Bottom of the lowest band, from local energies, in a centred rectangular lattice with plane group c2mm

A particle in the infinite continuum has H = −∇² + V, where

V = −0.6 C₁ + 0.5 C₂ + 0.4 C₃
C₁ = cos x cos y
C₂ = cos 2y
C₃ = cos 2x

The coordinates are the phases bᵢ·r of the conventional cell's reciprocal basis, so ∇² = ∂x² + 0.75∂y², with energies in units of ħ²b₁²/2m. Reciprocal vectors G = (h, j) have integer entries with h + j even, and |G|² = h² + 0.75j². Bound the least energy E₀, which is measured from V's mean.

Bounds are rounded outwards (lower ones down, upper ones up). Percentages come from the printed numbers.

Term by term V ≥ −(0.6×1 + 0.5×1 + 0.4×1) = −1.5, and subdividing the cell proves V ≥ v = −0.901. To improve on E₀ ≥ −0.901, write H = (∇ + ∇S)†·(∇ + ∇S) + ε, with S real and periodic. Here ε = V + ∇²S − |∇S|² is the local energy of exp(−S). The first term is nonnegative and annihilates exp(−S), so min ε ≤ E₀ ≤ max ε (Barta).

Build S from C₁, C₂ and C₃. Each symmetrized wave C below has −∇²C = tC, so its coefficient in ∇Cᵢ·∇Cⱼ is that in CᵢCⱼ times (tᵢ + tⱼ − t)/2.

wave | t | size at most
C₁ | 1.75 | 1
C₂ | 3 | 1
C₃ | 4 | 1
C₄ = cos 2x cos 2y | 7 | 1
C₅ = cos x cos 3y | 7.75 | 1
C₆ = cos 3x cos y | 9.75 | 1
C₇ = cos 4y | 12 | 1
C₈ = cos 4x | 16 | 1

C₁² = 1/4 + (1/4) C₂ + (1/4) C₃ + (1/4) C₄, so |∇C₁|² = 7/16 + (1/16) C₂ − (1/16) C₃ − (7/16) C₄
C₁C₂ = (1/2) C₁ + (1/2) C₅, so ∇C₁·∇C₂ = (3/4) C₁ − (3/4) C₅
C₁C₃ = (1/2) C₁ + (1/2) C₆, so ∇C₁·∇C₃ = C₁ − C₆
C₂² = 1/2 + (1/2) C₇, so |∇C₂|² = 3/2 − (3/2) C₇
C₂C₃ = C₄, so ∇C₂·∇C₃ = 0
C₃² = 1/2 + (1/2) C₈, so |∇C₃|² = 2 − 2 C₈

For S = s₁C₁ + s₂C₂ + s₃C₃, ε has mean −0.4375 s₁² − 1.5 s₂² − 2 s₃², and its terms include C₁ times −0.6 − 1.75 s₁ − 1.5 s₁s₂ − 2 s₁s₃, C₂ times 0.5 − 3 s₂ − 0.0625 s₁² and C₃ times 0.4 − 4 s₃ + 0.0625 s₁².

The coefficients −12/35, 1/6 and 0.1 would make ∇²S cancel V. Tuned for a term-by-term estimate, S = −0.27 C₁ + 0.16 C₂ + 0.1 C₃ gives
ε = −0.09029375 − 0.0087 C₁ + 0.01544375 C₂ + 0.00455625 C₃ + 0.03189375 C₄ − 0.0648 C₅ − 0.054 C₆ + 0.0384 C₇ + 0.02 C₈.
The waves add up to at most 0.23780 in size, so E₀ ≥ −0.3281.

Tuned for the true minimum, S = −0.21 C₁ + 0.14 C₂ + 0.09 C₃ gives
ε = −0.06489375 − 0.1506 C₁ + 0.07724375 C₂ + 0.04275625 C₃ + 0.01929375 C₄ − 0.0441 C₅ − 0.0378 C₆ + 0.0294 C₇ + 0.0162 C₈.
Subdivision proves −0.1488 ≤ ε ≤ 0.353 everywhere.

Since min ε is concave in S, it can be maximized numerically, and then proved by subdivision. The listed waves join S in order of their terms' sizes in the last ε above. The shortfall is measured from the upper end of −0.0912700 ≤ E₀ ≤ −0.0912699, which Ritz's method and a Schur complement give in 496 fully symmetric functions (the ground state is positive, so it has that symmetry).

waves in S | rounded coefficients of C₁, C₂, C₃ | E₀ ≥ | relative shortfall | time
C₁, C₂ and C₃ | −0.21, 0.14, 0.091 | −0.1463 | 60% | 33 ms
+ C₅, C₆ | −0.24, 0.15, 0.094 | −0.1409 | 54% | 59 ms
+ C₄, C₇, C₈ | −0.26, 0.16, 0.098 | −0.0968 | 6.1% | 0.1 s
+ 8 more from the previous row's ε | −0.27, 0.16, 0.100 | −0.09182 | 0.60% | 0.2 s
+ 16 more from the previous row's ε | −0.27, 0.16, 0.100 | −0.091298 | 0.031% | 0.5 s

Add one wave to C₁, C₂ and C₃ and optimize again. C₄ with a rounded coefficient of −0.0094 gives E₀ ≥ −0.1426 (removing 6.7% of the shortfall), C₅ with −0.0025 gives −0.1446 (3.1%), C₆ with −0.0023 gives −0.1425 (6.9%) and C₇ with 0.0012 gives −0.1392 (13%). C₈ removes little or nothing.

Second-order perturbation theory gives −0.6²×(1/4)/1.75 − 0.5²×(1/2)/3 − 0.4²×(1/2)/4 ≈ −0.1131, which is provably too low, by about 24% of |E₀|.